Moment hierarchy for the spin-1/2 XYZ model on the hyperkagome lattice, η = 0.5, Δ = 0.4

Spins 1/2 with Pauli matrices X, Y, Z sit on the infinite hyperkagome lattice (corner-sharing triangles in three dimensions). Its 3D cell has six sites (A1 to A6), and A4(0,1,0) is A4 shifted by (0,1,0) cells. Each cell's twelve bonds are equivalent, with J = 1: A1–A2, A1–A3, A1–A4, A1–A5, A2–A4(0,1,0), A2–A5, A2–A6(1,1,0), A3–A4, A3–A5(0,0,1), A3–A6, A4–A6(1,0,0), A5–A6(0,0,−1).
H = Σ J (XᵢXⱼ + η YᵢYⱼ + Δ ZᵢZⱼ) counts each bond once, with η = 0.5 and Δ = 0.4. Bound the ground-state energy per site, e.

Bounds and proved ranges are rounded outwards (lower ends down, upper ends up). Gaps and percentages come from the printed numbers.

Let x be the mean of ⟨XX⟩ over the bonds, y that of ⟨YY⟩ over the bonds and z that of ⟨ZZ⟩ over the bonds. Then e = 2x + y + 0.8 z. Squares give a first bound. Products are symmetrized, so that anticommuting strings cancel, and a string outside H is bounded by ±1.
Call A1 site 0 and A2, A3, A4, A5 sites 1 to 4, with T₁ = X₀X₁+X₀X₂+X₀X₃+X₀X₄, T₂ = Y₀Y₁+Y₀Y₂+Y₀Y₃+Y₀Y₄ and T₃ = Z₀Z₁+Z₀Z₂+Z₀Z₃+Z₀Z₄. For V = 4.64 + T₁ + 0.59 T₂ + 0.52 T₃,
  0 ≤ V² = 21.5296 + 9.28 T₁ + 5.4752 T₂ + 4.8256 T₃ + T₁² + 1.18 T₁T₂ + 1.04 T₁T₃ + 0.3481 T₂² + 0.6136 T₂T₃ + 0.2704 T₃².
On average T₁ = 4x, T₂ = 4y, T₃ = 4z, T₁² ≤ 12 + 4x, T₁T₂ = −4z, T₁T₃ = −4y, T₂² ≤ 12 + 4y, T₂T₃ = −4x and T₃² ≤ 12 + 4z, so 38.6656 x + 19.1332 y + 15.664 z ≥ −40.9516.
Multiplying by 0.05173 gives e ≥ −2.11843 + R, with the remainder R = −0.00018 x + 0.01024 y − 0.0103 z (rounded away from zero). Since x ≤ 1, y ≥ −1 and z ≤ 1, R ≥ −0.02072. So e ≥ −2.1392.

Any state bounds e from above. These repeat a unit along the given cell vectors, perhaps with commuting or disjoint gates on top, so that interval arithmetic can evaluate them on the infinite lattice.
optimized unit | repeated by | e ≤
six unentangled spins | (1,0,0) (0,1,0) (0,0,1) | −0.7777
six spins with 12 commuting gates exp(−iθSᶻSᶻ), one a bond, in local axes | (1,0,0) (0,1,0) (0,0,1) | −0.9831
one 15-site and one 9-site cluster | (2,2,0) (1,0,1) (0,1,1) | −0.9835
one 13-site and one 11-site cluster joined by five 4-site gates | (1,2,1) (1,1,−1) (1,0,1) | −1.0777

The matrix ⟨P†Q⟩ over any list of operators is positive semidefinite in every state. A ground state averaged over symmetries keeps its energy, so entries can be equated under translations and 24 point operations, and many vanish or coincide by spin symmetries and time reversal. Optimizing over the remaining entries, or moments, is a semidefinite program, whose dual certificate is verified in interval arithmetic. The list is centred on A1, with 1 included, and reach is the sum of an operator's sites' distances from the centre, in bonds. For example, with A1, A2, A3, A4 as sites 0 to 3, the matrix's real part includes
P \ Q | X₀ | X₁ | X₂ | iZ₀Y₂ | iZ₀Y₃
X₀ | 1 | x | x | y | y
X₁ | x | 1 | ⟨X₁X₂⟩ | 0 | 0
X₂ | x | ⟨X₁X₂⟩ | 1 | −z | 0
iZ₀Y₂ | y | 0 | −z | 1 | y
iZ₀Y₃ | y | 0 | 0 | y | 1

rung | operators added (how many) | moments | e ≥ | relative gap to −1.0777 | uncertified x, y, z | seconds
1 | X, Y, Z to reach 1 (15); H's own bond strings to reach 1 (12) | 9 | −1.4295 | 33% | −0.41, −0.34, −0.33 | <0.1
2 | X, Y, Z to reach 3 (87); H's own bond strings to reach 4 (54) | 252 | −1.2667 | 18% | −0.33, −0.33, −0.33 | <0.1
3 | other Pauli strings on bonds to reach 4 (108) | 459 | −1.2667 | 18% | −0.33, −0.33, −0.33 | 0.2
4 | products of spins two steps apart to reach 2 (108) | 879 | −1.2539 | 16% | −0.33, −0.33, −0.33 | 0.6
5 | three-spin products to reach 2 (162) | 1131 | −1.2155 | 13% | −0.33, −0.31, −0.31 | 1
6 | H's own bond strings to reach 6 (126); other Pauli strings on bonds to reach 6 (252); products of spins two steps apart to reach 3 (180); three-spin products to reach 4 (594) | 6975 | −1.1925 | 11% | −0.32, −0.30, −0.30 | 73
Three-spin products live on connected triples.

Starting from rung 5's −1.2155, each group of operators is either dropped or extended by one shell, and the extensions' gains were used to choose rung 6:
operators | e ≥ if dropped | next reach (how many) | moments | e ≥ if extended
X, Y, Z | −1.2208 | 4 (183) | 2085 | −1.2151
H's own bond strings | −1.2159 | 5 (102) | 1647 | −1.2149
other Pauli strings on bonds | −1.2232 | 5 (204) | 1830 | −1.2090
products of spins two steps apart | −1.2198 | 3 (180) | 1653 | −1.2073
three-spin products | −1.2539 | 3 (378) | 1467 | −1.2068
Dropping three-spin products costs most, 0.0384 or 28% of that rung's gap. Of the extensions that were run, that of three-spin products gains most, 0.0087 or 6.3% of that rung's gap.

Rung 6 raises the −2.1392 worked out above to −1.1925, with a separate certificate that isn't printed. So −1.1925 ≤ e ≤ −1.0777, which is 0.3000 to 0.4148 below the unentangled state's −0.7777. Diagonalizing 12 sites with periods (1,1,0) (1,0,1) (0,1,1) gives an uncertified −1.1588. Minimizing and maximizing a mean under rung 5 and e ≤ −1.0777 bounds it too.
symmetry-averaged mean | rung 6, uncertified | best trial state | proved range
x | −0.324 | −0.307 | −0.334 to −0.256
y | −0.304 | −0.261 | −0.334 to −0.213
z | −0.301 | −0.254 | −0.334 to −0.204
XX on A1–A6 (2 steps) | 0.053 | not run | −0.388 to 0.622
XX on A1–A2(0,−1,0) (2 steps) | 0.053 | not run | −0.389 to 0.585
XX on A1–A2(0,0,1) (3 steps) | −0.025 | not run | −0.414 to 0.492
XX on A1–A2(−1,−1,0) (3 steps) | −0.028 | not run | not run
XX on A1–A1(1,0,0) (4 steps) | 0.034 | not run | not run

At other values of Δ, rung 5 and a state with commuting gates, its repeating unit and angles chosen afresh for each row, give these bounds, beside the rung's uncertified means:
Δ | e ≥ | e ≤ | relative gap | x | y | z | XX on A1–A6
−0.2 | −0.8535 | −0.7887 | 8.2% | −0.33 | −0.31 | −0.29 | 0.05
0 | −0.9709 | −0.8350 | 16% | −0.33 | −0.31 | −0.30 | 0.05
0.2 | −1.0919 | −0.9025 | 21% | −0.33 | −0.31 | −0.31 | 0.05
0.6 | −1.3410 | −1.0747 | 25% | −0.32 | −0.31 | −0.32 | 0.04
0.8 | −1.4678 | −1.1772 | 25% | −0.32 | −0.31 | −0.32 | 0.04
1.2 | −1.7245 | −1.3912 | 24% | −0.32 | −0.31 | −0.32 | 0.04